Pairing of 6 active electrons in shells of a circular disc: quasi-spin bounds

Above five frozen levels, the model keeps four levels at ε = 0, 0.9, 2.2, 2.6 (in model units), with room for Ω = 2, 2, 2, 1 time-reversed pairs. All 6 electrons are paired (seniority 0). With p_j pairs in level j, and S₊ = Σ S_j₊ creating a pair in any state,
H = 1.8 p₂ + 4.4 p₃ + 5.2 p₄ − G S₊S₋, G = 0.6.
Bound the lowest energy E in this sector.

Bounds are rounded outwards (lower ones down, upper ones up), and the terms that go into them to the safe side. Gaps come from the printed numbers, unless stated otherwise.

The levels are quasi-spins 1, 1, 1, 1/2, with S_j₊S_j₋ = p_j(Ω_j − p_j + 1). The Fermi sea p = (2, 1, 0, 0) gives E ≤ 1.8 − 0.6·(2·1 + 1·2) = −0.6. The total quasi-spin is ≤ 7/2, so its Casimir gives S₊S₋ ≤ 3·5 = 15 and E ≥ 1.8 − 0.6·15 = −7.2. The state φ that attains 15 fills each level to 3/7, and has energy (3/7)·17.6 − 9 ≤ −1.457.

Cauchy–Schwarz. With weights w = 0.311, 0.31, 0.266, 0.113 of sum 1, S₊S₋ ≤ Σ S_j₊S_j₋/w_j, so H ≥ Σ f_j(p_j) with convex f_j:
f₁ = −(0.6/0.311) p(3 − p), increments −3.859, 0
f₂ = 1.8 p − (0.6/0.31) p(3 − p), increments −2.071, 1.800
f₃ = 4.4 p − (0.6/0.266) p(3 − p), increments −0.111, 4.400
f₄ = 5.2 p − (0.6/0.113) p(2 − p), increments −0.110
The 3 smallest increments end at −0.111 (next: −0.110) and give p = (1, 1, 1, 0), so E ≥ −3.8586 − 2.071 − 0.1113 + 0 ≥ −6.041.

Schur complement. The state φ draws 3 of 7 places without replacement, so its energy variance is (3·4/6)·[72.24/7 − (17.6/7)²] ≤ 7.9968. Orthogonal to φ the quasi-spin is ≤ 5/2, so S₊S₋ ≤ 2·4 and H ≥ 1.8 − 0.6·8 = −3. With φ's energy rounded down, the lower root of (−1.4572 − E)(−3 − E) = 7.9968 gives E ≥ −5.160.

Two-level pieces. Write H as a sum of three pieces, each with one step of the spectrum and a share of G, so that E is at least the sum of their minima. With q pairs above level k, a piece is tridiagonal in q, for two quasi-spins that Perron–Frobenius makes maximal.
k | piece | quasi-spins | q | lowest ≥
1 | 1.8 q − 0.234 S₊S₋ | 1, 5/2 | 1 to 3 | −0.4456
2 | 2.6 q − 0.36 S₊S₋ | 2, 3/2 | 0 to 3 | −3.2848
3 | 0.8 q − 0.006 S₊S₋ | 3, 1/2 | 0 to 1 | −0.0726
Piece 1 has diagonal (0.162, 1.26, 3.294) and off-diagonal −0.234·(4, √18). Shifted by 0.4456, its pivots are 0.608, 0.264, 0.0020 > 0.
Piece 2 has diagonal (−2.16, −0.64, 2.32, 6.72) and off-diagonal −0.36·(√18, √24, √12). Shifted by 3.2848, its pivots are 1.12, 0.571, 0.156, 0.029 > 0.
Piece 3 has diagonal (−0.072, 0.734) and off-diagonal −0.006·(√12). Shifted by 0.0726, its pivots are 0.000600, 0.087 > 0.
Summing all three, E ≥ −3.803.

Barta. No off-diagonal element of H is positive, so E is at least the least local energy Hψ/ψ of any ψ > 0. With the amplitude Π x_j^p_j on each placement of the 3 pairs, Hψ/ψ = Σ 2ε_j p_j − G[3 + (Σ p_j/x_j)(Σ (Ω_j − p_j) x_j)]. For x = 1, 0.59, 0.37, 0.34, the five lowest of the 13 fillings p and the highest are
(0, 0, 2, 1): 14 − 0.6·(3 + 8.3466·3.18) ≥ −3.726
(0, 2, 1, 0): 8 − 0.6·(3 + 6.0926·2.71) ≥ −3.707
(2, 1, 0, 0): 1.8 − 0.6·(3 + 3.695·1.67) ≥ −3.703
(0, 1, 2, 0): 10.6 − 0.6·(3 + 7.1004·2.93) ≥ −3.683
(1, 2, 0, 0): 3.6 − 0.6·(3 + 4.3899·2.08) ≥ −3.679
(2, 0, 0, 1): 5.2 − 0.6·(3 + 4.9412·1.92) ≥ −2.293
So E ≥ −3.726.

The projected BCS state (S₁₊ + 0.63 S₂₊ + 0.34 S₃₊ + 0.29 S₄₊)³|0⟩/3! has a squared norm of about 2.07, the t³ coefficient of (1 + t)² (1 + 0.3969 t)² (1 + 0.1156 t)² (1 + 0.0841 t). It has ⟨p⟩ ≈ 1.50, 0.992, 0.371, 0.139 and, from unrounded values, Σ 2ε_j⟨p_j⟩ ≤ 4.1354 and ⟨S₊S₋⟩ ≥ 12.34182, so E ≤ 4.1354 − 0.6·12.34182 ≤ −3.2696. Barta's least and greatest local energies Hψ/ψ for a converged ψ > 0 (13 components, 7 ms) give −3.2778 ≤ E ≤ −3.2777, with ⟨p⟩ ≈ 1.51, 0.998, 0.359, 0.138. That upper bound is a gain of 2.6777 on the sea, of which this projected state misses 0.30%.

The column G = 0.6 gives the gap from each lower bound above to −3.2777, as a share of that gain. The other two use their own gains, and retuned, unrounded bounds.
method | G = 0.15 | G = 0.6 | G = 2.4 | time
Casimir | 1014% | 146% | 25% | <1 ms
Cauchy–Schwarz | 424% | 103% | 69% | 20 ms
Schur | 1201% | 70% | 0.98% | <1 ms
two-level pieces | 203% | 20% | 0.91% | 30 ms
Barta | 110% | 17% | 0.87% | 20 ms